Three-index conditions on a few orbitals: triplet AsBr, (12e, 8o)

The bond length is set to 2.30 Å. H is the Coulomb Hamiltonian of 12 electrons in the 8 natural orbitals of a ³A₂ CASSCF/def2-SVP solution, with 28 inner orbitals (14 a₁, 2 a₂, 6 b₁, 6 b₂) kept full. This finite model is defined by its integrals in double precision, and its lower bounds say nothing about the continuum.

Orbitals (C2v labels; main atomic weights):
1 (a₁): Br 4sσ
2 (a₁): As 4sσ
3 (b₁), 4 (b₂): Br 4pπ
5 (a₁): σ; Br 4p 64%, As 4p 33%
6 (b₁), 7 (b₂): As 4pπ
8 (a₁): σ*; As 4p 58%, Br 4p 29%

The determinant Φ with occupations |22222110⟩ and unpaired spins up lies at −4806.0389 hartree. E is H's lowest triplet eigenvalue, in millihartree (mEh) from there, and −E will be called the correlation energy. On which orbitals must T1 and T2′ be imposed to mend the DQG lower bound?

Energy bounds are rounded outwards (lower ones down, upper ones up). The gaps and percentages that follow come from the printed numbers.

⟨H⟩ is linear in the one- and two-electron density matrices (the moments), so its minimum under conditions that every state obeys is a lower bound, here certified in interval arithmetic. The minimizing moments are called the optimum. With annihilators a, occupations n = a†a and their total N, ⟨B†B⟩ ≥ 0 for any linear combination B of monomials aa (D), a†a† (Q) or a†a (G). For aaa (T1) or a†aa (T2), the three-electron terms cancel in ⟨B†B + BB†⟩ ≥ 0. T2′ is ⟨B†B + CC†⟩ ≥ 0, where C is of type a†aa and B adds single annihilators to it. With S_z = S = 1, the sum rules are ⟨X(N↑ − 7)⟩ = ⟨X(N↓ − 5)⟩ = ⟨XS₊⟩ = 0 for X = 1 or a†a.

Full CI (96 ³A₂ functions) gives a state Ψ with the leading weights |22222110⟩ 0.972, |22220112⟩ 0.012, |22121211⟩ 0.0042, |22211121⟩ 0.0042, |22221111⟩ 0.0023, |20222112⟩ 0.0018 and occupations 1.999, 1.995, 1.994, 1.994, 1.965, 1.005, 1.005, 0.042. Ψ proves E ≤ −22.7798 and is numerically exact, so a lower bound's gap to that is its own slack. DQG gives E ≥ −23.191 in 1.2 s, a gap of 0.4112 mEh, or 1.8% of the correlation energy.

Restricted to k orbitals, T1 and T2′ are matrices with one row for each operator, or C(2k,3) + 2k C(2k,2) + 2k rows. The DQG optimum, with (uncertified) occupations 1.999, 1.994, 1.993, 1.993, 1.964, 1.006, 1.006, 0.043, violates them by over 10⁻⁵ on 2 of the 28 pairs, 13 of the 56 triples and 40 of the 70 quadruples of orbitals. An eigenvalue is the least value of a condition's mean square over B with coefficients of norm 1. Each line below adds the conditions on one of the most violated sets to DQG, or on all sets of a size at once, as separate matrices.
orbitals | rows | lowest eigenvalue | E ≥ | DQG gap closed
{3,6} | 32 | −0.00002 | −23.191 | 0%
{4,7} | 32 | −0.00002 | −23.191 | 0%
{2,5,8} | 116 | −0.00075 | −23.128 | 15%
{3,6,8} | 116 | −0.00006 | −23.191 | 0%
{4,7,8} | 116 | −0.00006 | −23.191 | 0%
{2,5,6,8} | 288 | −0.0011 | −23.120 | 17%
{2,5,7,8} | 288 | −0.0011 | −23.120 | 17%
{2,3,5,8} | 288 | −0.00092 | −23.112 | 19%
{2,4,5,8} | 288 | −0.00092 | −23.112 | 19%
all pairs | 896 | – | −23.191 | 0%
all triples | 6496 | – | −23.126 | 16%

Now grow the best of those quadruples, 2 [As 4sσ], 3 [Br 4pπ], 5 [σ] and 8 [σ*], by adding each time the orbital that exposes the lowest eigenvalue. The DQG optimum violates T1 on the set. Take B₁ = a₅↓a₂↓a₂↑ and B₂ = a₈↓a₈↑a₅↓ (braces are anticommutators).
rounded mean of | Ψ | DQG
{B₁†, B₁} = n₂↑n₂↓n₅↓ + (1−n₂↑)(1−n₂↓)(1−n₅↓) = 1 − n₂↑ − n₂↓ − n₅↓ + n₂↑n₂↓ + n₂↑n₅↓ + n₂↓n₅↓ | 0.97915 | 0.97960
{B₂†, B₂} = n₅↓n₈↑n₈↓ + (1−n₅↓)(1−n₈↑)(1−n₈↓) | 0.00250 | 0.00178
{B₁†, B₂} = [n₅↓ + (1−n₅↓)]a†₂↑a†₂↓a₈↓a₈↑ = a†₂↑a†₂↓a₈↓a₈↑ | −0.04181 | −0.04517
In the last column the cross term's size exceeds the Cauchy–Schwarz limit √(0.97960×0.00178) = 0.04176. For B = B₁ + 18B₂, ⟨B†B + BB†⟩ = 0.97960 + 324×0.00178 − 36×0.04517 = −0.06980, against 0.28399 in Ψ.
The DQG optimum violates T2′ on the set. Take B₁ = a†₈↑a₅↓a₂↓, B₂ = a†₂↑a₈↓a₅↓ and B₃ = a†₂↑a₈↓a₂↓.
rounded mean of | Ψ | DQG
{B₁†, B₁} = n₂↓n₅↓(1−n₈↑) + (1−n₂↓)(1−n₅↓)n₈↑ = n₈↑ + n₂↓n₅↓ − n₂↓n₈↑ − n₅↓n₈↑ | 0.97291 | 0.97295
{B₂†, B₂} = (1−n₂↑)n₅↓n₈↓ + n₂↑(1−n₅↓)(1−n₈↓) | 0.00305 | 0.00253
{B₃†, B₃} = (1−n₂↑)n₂↓n₈↓ + n₂↑(1−n₂↓)(1−n₈↓) | 0.00079 | 0.00064
{B₁†, B₂} = [n₅↓ + (1−n₅↓)]a†₂↑a†₂↓a₈↓a₈↑ = a†₂↑a†₂↓a₈↓a₈↑ | −0.04181 | −0.04517
{B₁†, B₃} = −[n₂↓ + (1−n₂↓)]a†₂↑a†₅↓a₈↓a₈↑ = −a†₂↑a†₅↓a₈↓a₈↑ | −0.00491 | −0.00534
{B₂†, B₃} = [(1−n₂↑)n₈↓ − n₂↑(1−n₈↓)]a†₅↓a₂↓ = −(n₂↑ − n₈↓)a†₅↓a₂↓ | 0.00117 | 0.00086
For B = B₁ + 20B₂ − 17B₃, the last column gives ⟨B†B + BB†⟩ = 0.97295 + 400×0.00253 + 289×0.00064 − 40×0.04517 + 34×0.00534 − 680×0.00086 = −0.04013, against 0.12016 in Ψ. With 288 rows on {2,3,5,8} (2.0 s), E ≥ −23.112: 19% of the DQG gap is closed.

Adding orbital 1, 4, 6 or 7 would expose an eigenvalue of −0.00015, −0.00065, −0.00049 or −0.00057, so 4 [Br 4pπ] is next. With 580 rows on {2,3,4,5,8} (2.4 s), E ≥ −23.054: 33% of the DQG gap is closed.

Adding orbital 1, 6 or 7 would expose an eigenvalue of −0.00020, −0.00031 or −0.00031, so 6 [As 4pπ] is next. The previous optimum violates T2′ on the enlarged set. Take B₁ = a†₈↑a₅↓a₃↓ and B₂ = a†₃↑a₆↓a₃↓.
rounded mean of | Ψ | optimum
{B₁†, B₁} = n₃↓n₅↓(1−n₈↑) + (1−n₃↓)(1−n₅↓)n₈↑ = n₈↑ + n₃↓n₅↓ − n₃↓n₈↑ − n₅↓n₈↑ | 0.97301 | 0.97231
{B₂†, B₂} = (1−n₃↑)n₃↓n₆↓ + n₃↑(1−n₃↓)(1−n₆↓) | 0.00006 | −0.00001
{B₁†, B₂} = [n₃↓ + (1−n₃↓)]a†₃↑a†₅↓a₈↑a₆↓ = a†₃↑a†₅↓a₈↑a₆↓ | 0.00594 | 0.00724
The last column's −0.00001 for B₂ is already impossible, and the cross term makes it worse. For B = B₁ − 80B₂, ⟨B†B + BB†⟩ = 0.97231 − 6400×0.00001 − 160×0.00724 = −0.25009, against 0.40661 in Ψ. With 1,024 rows on {2,3,4,5,6,8} (4.3 s), E ≥ −23.009: 44% of the DQG gap is closed.

Adding orbital 1 or 7 would expose an eigenvalue of −0.00018 or −0.00053, so 7 [As 4pπ] is next. The previous optimum violates T1 on the enlarged set. Take B₁ = a₈↓a₆↓a₅↓ and B₂ = a₇↓a₆↓a₄↓.
rounded mean of | Ψ | optimum
{B₁†, B₁} = n₅↓n₆↓n₈↓ + (1−n₅↓)(1−n₆↓)(1−n₈↓) = 1 − n₅↓ − n₆↓ − n₈↓ + n₅↓n₆↓ + n₅↓n₈↓ + n₆↓n₈↓ | 0.000650 | 0.000656
{B₂†, B₂} = n₄↓n₆↓n₇↓ + (1−n₄↓)(1−n₆↓)(1−n₇↓) | 0.000176 | 0.000029
{B₁†, B₂} = [n₆↓ + (1−n₆↓)]a†₅↓a†₈↓a₇↓a₄↓ = a†₅↓a†₈↓a₇↓a₄↓ | −0.000139 | −0.000192
In the last column the cross term's size exceeds the Cauchy–Schwarz limit √(0.000656×0.000029) = 0.000138. For B = B₁ + 3B₂, ⟨B†B + BB†⟩ = 0.000656 + 9×0.000029 − 6×0.000192 = −0.000235, against 0.001400 in Ψ.
The previous optimum violates T2′ on the enlarged set. Take B₁ = a†₄↑a₇↓a₅↓ and B₂ = a†₅↑a₇↓a₄↓.
rounded mean of | Ψ | optimum
{B₁†, B₁} = (1−n₄↑)n₅↓n₇↓ + n₄↑(1−n₅↓)(1−n₇↓) = n₄↑ − n₄↑n₅↓ − n₄↑n₇↓ + n₅↓n₇↓ | 0.01472 | 0.01477
{B₂†, B₂} = n₄↓(1−n₅↑)n₇↓ + (1−n₄↓)n₅↑(1−n₇↓) | 0.00017 | 0.00004
{B₁†, B₂} = −[n₇↓ + (1−n₇↓)]a†₅↑a†₅↓a₄↓a₄↑ = −a†₅↑a†₅↓a₄↓a₄↑ | −0.00140 | −0.00141
In the last column the cross term's size exceeds the Cauchy–Schwarz limit √(0.01477×0.00004) = 0.00077. For B = B₁ + 7B₂, ⟨B†B + BB†⟩ = 0.01477 + 49×0.00004 − 14×0.00141 = −0.00301, against 0.00345 in Ψ. With 1,652 rows on {2,3,4,5,6,7,8} (7.6 s), E ≥ −22.8139: 92% of the DQG gap is closed.

Orbital 1 [Br 4sσ] comes last. With 2,496 rows on {1,2,3,4,5,6,7,8} (20 s), E ≥ −22.7817: 99.5% of the DQG gap is closed, and 0.0019 mEh (0.0083% of the correlation energy) is left.

So 7 of the 8 orbitals, with 66% of the rows, bring 92% of what all 8 gain.